Enclosing the natural occupation numbers of BH₃⁻

BH₃⁻ is trigonal planar, in the yz plane with one bond along z. It has B–H = 1.23 Å. Ĥ is the Coulomb Hamiltonian of 7 electrons (2 more are frozen) in 7 orbitals: 2a₁′² 1e′⁴ 1a₂″¹ of Hartree–Fock (ROHF) in aug-cc-pVDZ, and the 3 virtual combinations closest to the STO-3G space. Its rounded integrals define a finite-basis problem, not the continuum one. Energies are in mEh, with totals counted from E(ROHF) = −26.363 Eh. The spin-averaged Fock levels are 2a₁′ −473 (52% on H), 1e′ −268 (58% on H), 1a₂″ 126, 3a₁′ 800 (52% on B) and 2e′ 882 (58% on B). Percentages are uncertified weights of orbitals on sets of like atoms and, below, of vectors in excitations i → a of the ROHF determinant (only the largest are listed).

ψ is the lowest of 188 ²B₁ states (in C₂v), and n₁ ≥ … ≥ n₇ are the eigenvalues of its spin-summed one-electron density matrix. Given sharp floors L under its energy and β under the next level, bound them from the energies E and occupations of trial states φ: configuration interaction with at most a given number of unpaired electrons, the seniority. Bounds are rounded outwards. Widths are taken from the printed bounds; other table entries, intermediate steps and diagnostics use unrounded values.

As an exception, sums of occupations come from their rounded bounds. The margin (±) from Weyl's inequality is rounded up.

The second ²B₁ level (65% 1e′ → 3a₁′), rounded down, is β = 564. A verified Cholesky factorization of Ĥ − β plus a rank-one term proves that only ψ lies below it (this step needs the whole matrix, and is not timed below). A converged Temple bound gives L ≈ −42.467. By Eckart, the angle between φ and ψ has sin²θ ≤ (E − L)/(β − L). Half of any orbital's occupation is a probability, sin²α, and no measurement separates two states by more than their angle, so α moves by at most θ. By min–max this holds for each n_k.

Seniority 5 lies 0.054978 above L, so θ ≤ arcsin √(0.054978/606.467) ≈ 0.009522. Its n₅ = 0.0215 has α = 0.1038, so ψ's lies between 2 sin²(0.1038 − θ) and 2 sin²(0.1038 + θ), in [0.0177, 0.0256]. Its n₃ = 1.9803 has α = 1.4714, so ψ's lies between 2 sin²(1.4714 − θ) and 2 sin²(1.4714 + θ), in [1.9763, 1.9839]. Weyl's inequality with the trace distance gives only n₅ = 0.0215 ± 0.0191. The last column divides by the uncertified true n₅ = 0.0215.
φ | dimension | ms to find φ | E − L | θ ≤ | true θ (uncertified) | n₃ of φ | of ψ | n₅ of φ | of ψ | width/n₅
ROHF | 1 | <0.1 | 42.5 | 0.268 | 0.17 | 2 | [1.859, 2] | 0 | [0, 0.141] | 6.6
seniority 1 | 20 | 0.4 | 25.5 | 0.207 | 0.13 | 1.9925 | [1.860, 2] | 0.0064 | [0, 0.136] | 6.3
seniority 3 | 104 | 1 | 21.8 | 0.191 | 0.11 | 1.9896 | [1.864, 2] | 0.0106 | [0, 0.136] | 6.3
seniority 5 | 174 | 3 | 0.0550 | 0.00953 | 0.0047 | 1.9803 | [1.9763, 1.9839] | 0.0215 | [0.0177, 0.0256] | 0.37

With seniority 5's θ ≤ 0.00953:
occupation | φ's natural orbital | in φ | α | in ψ
n₁ | 100% 2a₁′ | 1.9853 | 1.4850 | [1.9818, 1.9884]
n₂ | 100% 1e′ | 1.9803 | 1.4714 | [1.9763, 1.9839]
n₃ | 100% 1e′ | 1.9803 | 1.4714 | [1.9763, 1.9839]
n₄ | 100% 1a₂″ | 1.0000 | 0.7854 | [0.980, 1.020]
n₅ | 100% 3a₁′ | 0.0215 | 0.1038 | [0.0177, 0.0256]
n₆ | 100% 2e′ | 0.0163 | 0.0904 | [0.0130, 0.0200]
n₇ | 100% 2e′ | 0.0163 | 0.0904 | [0.0130, 0.0200]

The weak occupations, from n₅ on, add up to [0.043, 0.066], while 7 less the others gives [0.023, 0.086]. Between 0.02 and 1.98, a common rule for choosing active orbitals, lies n₄, and n₂, n₃, n₅, n₆ and n₇ remain undecided. Lowering L by 0.1 would widen n₅ to [0.015, 0.029], by 1 to [0.007, 0.043] and by 10 to [0, 0.106].

Varying B–H, with new orbitals, seniority 5 gives:
B–H | E − L | β − L | θ ≤ | n₃ of φ | of ψ | n₅ of φ | of ψ
1.10 Å | 0.0352 | 740 | 0.00690 | 1.9859 (1e′) | [1.9834, 1.9881] | 0.0140 (3a₁′) | [0.0117, 0.0164]
1.23 Å | 0.0550 | 606 | 0.00953 | 1.9803 (1e′) | [1.9763, 1.9839] | 0.0215 (3a₁′) | [0.0177, 0.0256]
1.40 Å | 0.114 | 458 | 0.0158 | 1.9703 (1e′) | [1.962, 1.978] | 0.0364 (3a₁′) | [0.028, 0.046]
1.70 Å | 0.387 | 281 | 0.0372 | 1.9436 (1e′) | [1.916, 1.966] | 0.0832 (3a₁′) | [0.056, 0.116]
2.00 Å | 0.873 | 170 | 0.0717 | 1.9027 (1e′) | [1.831, 1.955] | 0.1601 (3a₁′) | [0.091, 0.247]

So n₅ rises at each step up to 1.70 Å.